Consistent marginals for a spin-½ Heisenberg strip with four sites, one triangle and one pentagon per cell

Each cell n ∈ ℤ has spins aₙ, bₙ, cₙ and dₙ of length ½ (ħ = 1), and

H = Σₙ [aₙ·bₙ + aₙ·cₙ + bₙ·cₙ + cₙ·dₙ + cₙ·aₙ₊₁ + dₙ·dₙ₊₁].

Bound the ground-state energy per cell, e, by requiring a cluster's density matrix to look translation invariant.

Gaps and percentages come from the printed, rounded numbers, unless stated otherwise.

On the consecutive sites d₁, a₂, b₂, c₂, d₂, a₃ (written d₁…a₃), sharing each term equally among its copies gives

K = a₂·b₂ + a₂·c₂ + b₂·c₂ + c₂·d₂ + c₂·a₃ + d₁·d₂,

whose translates add up to H. The sectors of K begin at −(3 + √3)/2 ≈ −2.36603 for total spin 0 (5 multiplets), −1.847 for 1 (9), −1.043 for 2 (5) and 1.5 for 3 (1). So e ≥ −2.3661 (bounds are verified and rounded outwards). Averaged over translations, the true state has the same reduced density matrix (marginal) on d₁a₂ and d₂a₃, and minimizing ⟨K⟩ under that condition raises the bound to −2.3034. To see what matters, each row below requires one more operator to have the same mean on all its copies in the cluster. Each was picked for its gain and simplicity, from up to 13 tried at that step.

operator | copies' means in the previous optimal density matrix | e ≥ | part of the full gain so far
dₙ·aₙ₊₁ | 0.00, 0.18 | −2.3034 | 100%

The multipliers of these conditions add terms that cancel between translates. Rounded, they give the certificate

K′ = a₂·b₂ + a₂·c₂ + b₂·c₂ + c₂·d₂ + c₂·a₃ + d₁·d₂ − 0.75 d₁·a₂ + 0.75 d₂·a₃.

The sectors of K′ begin at −2.3052 for total spin 0, −1.917 for 1, −1.026 for 2 and 1.5 for 3. So e ≥ −2.3052. The last row's −2.3034 uses the multipliers before rounding, in a separate certificate.

On a₁…d₂, equal shares give −2.322, and equal marginals on a₁…d₁ and a₂…d₂ give −2.097.

operator | copies' means in the previous optimal density matrix | e ≥ | part of the full gain so far | lost if only this row is dropped (from unrounded values)
bₙ·cₙ | 0.00, −0.70 | −2.115 | 92% | 15%
cₙ·dₙ | −0.15, −0.29 | −2.103 | 97% | 4%
aₙ·bₙ | −0.56, −0.32 | −2.097 | 100% | 2%

Rounded, the multipliers of these conditions give

K″ = 0.25 a₁·b₁ + 0.75 a₂·b₂ + 0.5 a₁·c₁ + 0.5 a₂·c₂ + 0.6 b₁·c₁ + 0.4 b₂·c₂ + 0.65 c₁·d₁ + 0.35 c₂·d₂ + c₁·a₂ + d₁·d₂.

The lowest sectors of K″ begin at −2.107 for total spin 0, −2.080 for 1 and −1.545 for 2. So e ≥ −2.107. The last row's −2.097 uses the multipliers before rounding, in a separate certificate.

Matrix-product states of bond dimension χ give e ≤ −1.656 (χ = 2), −1.780 (χ = 4), −1.823 (χ = 8), −1.832 (χ = 16) and −1.833 (χ = 32). The best product state found has −1.053, so the correlation energy is about 0.780. The table's three lower bounds impose no condition, equal means for the terms of H, and equal marginals. The gap from the third to −1.833 is given relative to the correlation energy.

best cluster tried of each length | states | no condition | terms of H | marginals | gap | time
d₁…a₃ | 64 | −2.3661 | −2.3661 | −2.3034 | 60% | 0.03 s
c₁…a₃ | 128 | −2.101 | −2.099 | −2.098 | 34% | 0.04 s
a₁…d₂ | 256 | −2.322 | −2.097 | −2.097 | 34% | 0.1 s
d₁…d₃ | 512 | −2.148 | −1.909 | −1.904 | 9.1% | 0.1 s
d₁…a₄ | 1024 | −1.978 | −1.900 | −1.883 | 6.4% | 0.3 s
b₁…d₃ | 2048 | −2.006 | −1.898 | −1.874 | 5.3% | 1 s
b₁…a₄ | 4096 | −2.016 | −1.895 | −1.867 | 4.4% | 4 s

Hence −1.867 ≤ e ≤ −1.833. The lower bound comes from the marginals on b₁…a₄, by a separate certificate that is not printed. On b₁…a₄, operators outside H close 45% of the gap left at −1.895.

uncertified mean | optimum on 6 spins | on 12 | trial state
aₙ·bₙ | −0.735 | −0.505 | −0.525
aₙ·cₙ | 0.027 | 0.098 | 0.094
bₙ·cₙ | −0.030 | −0.286 | −0.259
cₙ·dₙ | −0.111 | −0.342 | −0.389
cₙ·aₙ₊₁ | −0.735 | −0.444 | −0.425
dₙ·dₙ₊₁ | −0.720 | −0.388 | −0.329
dₙ·aₙ₊₁ | 0.096 | 0.154 | 0.167

The optimum has entropy under 0.01 bits on d₁…a₃ but 1.96 on d₁a₂, a drop that no translation-invariant state can have. On b₁…a₄ the drop is 0.63 bits.